The lowest D level of four bosons on a centre of charge 10: Temple's bound with correlated Gaussians

Four identical spinless bosons of unit mass and charge −1 move around a fixed charge Z = 10. In the continuum and in atomic units, H = Σᵢ(pᵢ²/2 − 10/rᵢ) + Σᵢ<ⱼ 1/rᵢⱼ. The sector D has L = 2 and even parity, with multiplets at E₁ ≤ E₂ ≤ …. Enclose E₁.

Bounds and ranges are rounded outwards (lower ends down, upper ends up), with c, η and U − E₁ rounded up, and ρ − U down. The tables' gaps and shares come from the printed numbers.

Without repulsion D begins with 1s³3d at −155.56; 1s³4d at −153.125. With hydrogenic orbitals of charge ζ, the repulsion in 1s³3d D is, in Slater integrals, 3F⁰(1s,1s) + 3F⁰(1s,3d) + 3G²(1s,3d)/5 = (15/8 + 5457/16384 + 243/327680)ζ ≤ 2.2089ζ. So E₁ ≤ (14/9)(ζ² − 20ζ) + 2.2089ζ, or −134.250 at ζ = 9.29. Temple's inequality needs a proved ρ ≤ E₂ above the trial energy U, and −153.125 falls 19 short of this one. Bazley's inequality 1/r₁₂ ≥ P(P r₁₂ P)⁻¹P gives solvable Hamiltonians below H, where P projects on pairs from a set of hydrogenic and compact Slater-type orbitals. All omitted orbitals of each l are lowered to the first of them (marked ≥) and feel no repulsion, so the lowest state that uses one is infinitely degenerate, and caps every bound.
orbitals | states | cap (core + omitted orbitals) | E₁ ≥ | E₂ ≥
no repulsion | – | – | −155.56 | −153.125
1s, 3d–4d | 31 | S + ≥5d at −138.29 | −139.06 | −138.29
1s, 3d–4d + 2 compact | 77 | S + ≥5d at −135.57 | −136.35 | −135.57
1s, 3d–4d + 5 compact | 411 | S + ≥5d at −134.72 | −135.50 | −134.72
1s, 3d–5d + 5 compact | 785 | S + ≥6d at −134.11 | −135.49 | −134.28
1s, 3d–5d + 9 compact | 3145 | S + ≥6d at −133.85 | −135.23 | −134.02
1s, 3d–5d + 25 compact | 80201 | S + ≥6d at −133.66 | −135.02 | −133.81
We take ρ = −133.81.

Let ψ be a normalized sum of Gaussians exp(−Σ aᵢⱼ rᵢ·rⱼ) times (uₓ + iu_y)(vₓ + iv_y), with u and v linear in the rᵢ, projected on D. Put U = ⟨H⟩, R = (H − U)ψ and σ = ‖R‖. No spectrum lies between E₁ and ρ, so ⟨(H − E₁)(H − ρ)⟩ ≥ 0, which is Temple's E₁ ≥ U − σ²/(ρ − U). Gaussians lack cusps, so it can pay to discount R at high momenta. Inserting a weight 1/(H + c) > 0 replaces σ² by (ρ + c)⟨R,(H + c)⁻¹R⟩. Split H into kinetic and potential energy, T + V. In this sector H ≥ −135.02, so a dilation gives 0.91T + V ≥ −135.02/0.91. Hence H + c ≥ 0.09(T + 40) for c = 152 ≥ 0.09 × 40 + 135.02/0.91. As (ρ + c)/0.09 ≤ 203, the weighted bound is E₁ ≥ U − 203η/(ρ − U), for any η ≥ ⟨R,(T + 40)⁻¹R⟩. In ball arithmetic, with gaps relative to a binding energy of about 2.72:
Gaussians | U | ρ − U | σ² | Temple | η | weighted | its gap | seconds
1 | −124.55 | not positive | 8180 | no bound | 8.94 | no bound | – | 0.1
8 | −134.538 | 0.728 | 2460 | −3514 | 0.180 | −184.8 | 1800% | 1.2
30 | −134.758 | 0.948 | 904 | −1089 | 0.0153 | −138.04 | 121% | 6.0
80 | −134.7742 | 0.964 | 288 | −434 | 0.00114 | −135.015 | 8.9% | 28
200 | −134.775342 | 0.965 | 82.7 | −220.5 | 7.45×10⁻⁵ | −134.7911 | 0.58% | 160
450 | −134.7754057 | 0.965 | 24.5 | −160.2 | 7.80×10⁻⁶ | −134.77705 | 0.060% | 780

To get η, use 1/(T + 40) ≤ 2.61 Σ t·exp(−tT) over t = 0.01, 0.001, …. For three of the bases, here is ⟨R,exp(−tT)R⟩ with its rounded share of the sum. At all smaller t it's replaced by σ².
t | eight Gaussians | 80 Gaussians | 450 Gaussians
0.01 | 1.30 (19%) | 0.00553 (13%) | 3.81×10⁻⁵ (13%)
0.001 | 26.2 (38%) | 0.138 (32%) | 0.00114 (38%)
10⁻⁴ | 182 (26%) | 1.27 (29%) | 0.00823 (28%)
10⁻⁵ | 862 (13%) | 7.02 (16%) | 0.0375 (13%)
10⁻⁶ | – | 30.1 (6.9%) | 0.153 (5.1%)
10⁻⁷ | – | 112 (2.6%) | 0.644 (2.2%)
10⁻⁸ | – | – | 2.43 (0.81%)
the rest | 2460 (4.0%) | 288 (0.74%) | 24.5 (0.91%)

The last bound loses 203 × 7.80×10⁻⁶/0.965 = 0.00164, where Temple's loses 24.5/0.965 = 25.4. Down the ladder the residual's effective kinetic energy σ²/η runs 910, 14000, 59000, 250000, 1.1×10⁶, 3.1×10⁶, against ⟨T⟩ ≈ 135. The earlier U lie 1.1, 1.3, 1.1, 1.1 and 0.86 times their η above the last U, whereas the bound has to allow for an error of 210η. The weighted bound first beats the comparison's −135.02 at 80 Gaussians. With ρ = −153.125, −138.29 or −135.57 there would be no bound. Choosing the share of T and c afresh, the last gap would be 0.98% with ρ = −134.72, 0.11% with ρ = −134.28, 0.076% with ρ = −134.02 and 0.049% if ρ reached −133.58, a separate upper bound on E₂.

Thus −134.77705 ≤ E₁ ≤ −134.7754057, with the lower bound from the weighted column at 450 Gaussians. The D continuum starts at the lowest S level of three bosons, which a separate calculation puts in [−132.0533, −132.0532]. So E₁ is bound by 2.7221 to 2.7239. By Eckart, at most (U − E₁)/(ρ − E₁) ≤ 0.00165/0.967 ≤ 0.0018 of ψ's weight is in other levels. Uncertified, ψ has ⟨rᵢ⟩ = 0.4968, ⟨rᵢⱼ⟩ = 0.8745, ⟨1/rᵢ⟩ = 7.2257 and ⟨1/rᵢⱼ⟩ = 3.246, so ⟨V⟩ = −40 × 7.2257 + 6 × 3.246 ≈ −269.6.

The same method at other charges:
Z | ρ without repulsion | ρ with Bazley's | Gaussians | U | η | weighted
4 | −24.5 | −17.4505 | 450 | −17.3555355 | 2.85×10⁻⁶ | no bound
6 | −55.125 | −43.941 | 450 | −44.0518266 | 4.28×10⁻⁶ | −44.05396
18 | −496.125 | −460.61 | 450 | −465.552052 | 3.50×10⁻⁵ | −465.55640